Sturmian bounds for Li₆HeH₈²⁷⁺ as a centred octahedron with a larger concentric cube

Nucleus 1 (charge 2) is at the origin; nuclei 2–7 (charge 3) are 0.48 from the origin along ±x, ±y and ±z; nuclei 8–15 (charge 1) are 0.72 from the origin along (±1,±1,±1). They are held fixed. An electron in ℝ³, at distances r₁, …, r₁₅ from them, has H = −½Δ − 2/r₁ − 3/r₂ − … − 3/r₇ − 1/r₈ − … − 1/r₁₅ in atomic units. We enclose its ground energy E.

Bounds are rounded outwards (lower ones down, upper ones up), and the ratios Mv/v up for E's lower bound and down for its upper one. Gaps and percentages of −E come from the printed bounds.

The point group Oh makes the sites within {2–7} and {8–15} equivalent. The table gives the distances Rᵢⱼ, the potential of the other charges Zⱼ, and ⟨H⟩ (rounded up) in each nucleus's own 1s orbital. Distances, overlaps and matrices are shown rounded, but used unrounded.
site | to 1 | to 2–7 | to 8–15 | Σ Zⱼ/Rᵢⱼ | 1s energy
1 | – | 0.48 (×6) | 0.72 (×8) | 48.6 | −38.3
2 | 0.48 | 0.679 (×4), 0.96 | 0.591 (×4), 1.07 (×4) | 35.5 | −37.8
8 | 0.72 | 0.591 (×3), 1.07 (×3) | 0.831 (×3), 1.18 (×3), 1.44 | 33.3 | −21.2
Site 1 gives E ≤ −38.3, and merging all 28 units of charge gives E ≥ −392.

In the inner product of −½Δ + k²/2, k/rᵢ = Σₙ Pᵢₙ/n, where Pᵢₙ projects on the n² Sturmians of shell n about site i (hydrogen orbitals, all with exponent k). So H ≥ −k²/2 exactly when K = Σ ZᵢPᵢₙ/n is at most k (Birman–Schwinger). Past shell N, replacing 1/n by 1/(N+1) raises K and gives a lower bound on E, while replacing it by 0 gives an upper bound. As Σₙ Pᵢₙ = 1, either leaves a finite matrix.

For N = 1, K ≤ 14 + ½Σ ZᵢPᵢ₁, and that sum's nonzero eigenvalues are those of Mᵢⱼ = S(Rᵢⱼ)Zⱼ, with the overlap S(R) = (1+kR)e^(−kR). For a positive v, the top one lies between the least and greatest (Mv)ᵢ/vᵢ (Collatz–Wielandt). At k = 15.7, S(0.48) = 0.0046, S(0.591) = 0.00095 and the rest are under 0.0005. With v = 1 the greatest ratio is 3.017. So K ≤ 14 + 3.017/2 ≤ 15.7, and E ≥ −123.245.
For the upper bound, K ≥ Σ ZᵢPᵢ₁. At k = 5.4, S(0.48) = 0.269, S(0.591) = 0.172, S(0.679) = 0.119, S(0.72) = 0.100, S(0.831) = 0.062, S(0.96) = 0.035, S(1.07) = 0.021, S(1.18) = 0.013 and S(1.44) = 0.0037. Here are M, with its columns summed over equivalent sites, and a v:
M | 1 | 2–7 | 8–15 | v | Mv/v
1 | 2 | 4.841 | 0.801 | 4 | 5.830
2 | 0.538 | 4.537 | 0.772 | 3 | 5.510
8 | 0.200 | 1.736 | 1.227 | 1 | 7.236
So K reaches 5.510 ≥ 5.4, and E ≤ −14.58.

More shells, with k tuned, give these bounds in interval arithmetic. Only functions invariant under Oh are needed, as the ground state is positive.
N | functions | tail 28/(N+1) | lower | upper | gap/(−E) | time
1 | 3 | 14 | −121 | −15 | 223% | 20 ms
2 | 8 | 28/3 | −65.3 | −25.7 | 83% | 20 ms
3 | 15 | 7 | −50.7 | −35.4 | 32% | 20 ms
4 | 25 | 28/5 | −48.2 | −42.5 | 12% | 30 ms
6 | 59 | 4 | −47.60 | −47.14 | 0.97% | 30 ms
8 | 114 | 28/9 | −47.53 | −47.39 | 0.29% | 40 ms
12 | 306 | 28/13 | −47.491 | −47.453 | 0.080% | 0.1 s
16 | 643 | 28/17 | −47.484 | −47.467 | 0.036% | 0.4 s
20 | 1164 | 4/3 | −47.4806 | −47.4724 | 0.017% | 1.5 s
From N = 12 to 20 the gap falls like N^−3.0. The upper bound passes site 1's −38.3 by N = 4. An uncertified Ritz calculation in 513 Gaussians gives −47.4748.

A cut only misprices the weight beyond it. Here, uncertified, are the N = 20 trial state's weights ⟨Pᵢₙ⟩ in percent, the Gaussians' ⟨1/rᵢ⟩ = −∂E/∂Zᵢ, and the same derivative of the N = 2 lower bound.
site | n=1 | 2 | 3 | 4 | 5 | 6 | n>6 | ⟨1/rᵢ⟩ | at N=2
1 | 35.0 | 43.4 | 18.3 | 2.0 | 0.8 | 0.1 | 0.4 | 3.58 | 4.07
2 | 6.1 | 18.3 | 33.3 | 30.2 | 10.1 | 0.8 | 1.2 | 2.04 | 4.75
8 | 0.4 | 4.0 | 16.2 | 31.4 | 29.6 | 13.6 | 4.8 | 1.38 | 3.58
So ⟨−½Δ⟩ ≈ −47.47 + 2×3.58 + 18×2.04 + 8×1.38 ≈ 7.5. Cutting only some sites from 16 shells to 2 drops the lower bound from −47.49 to −53.51 for {2–7} (13% of −E), −52.56 for {8–15} (11%) and −47.53 for {1} (0.084%).

Taking one nucleus away, with the others fixed, releases its repulsion less the rise in E:
removed | N | new E | repulsion lost | net energy released
1 | 16 | [−41.025, −41.007] | [97.2222, 97.2223] | [90.748, 90.775]
2 | 11 | [−42.035, −41.986] | [106.3998, 106.3999] | [100.905, 100.963]
8 | 10 | [−46.140, −46.076] | [33.2510, 33.2511] | [31.846, 31.919]
Losing nucleus 2 provably releases most among these.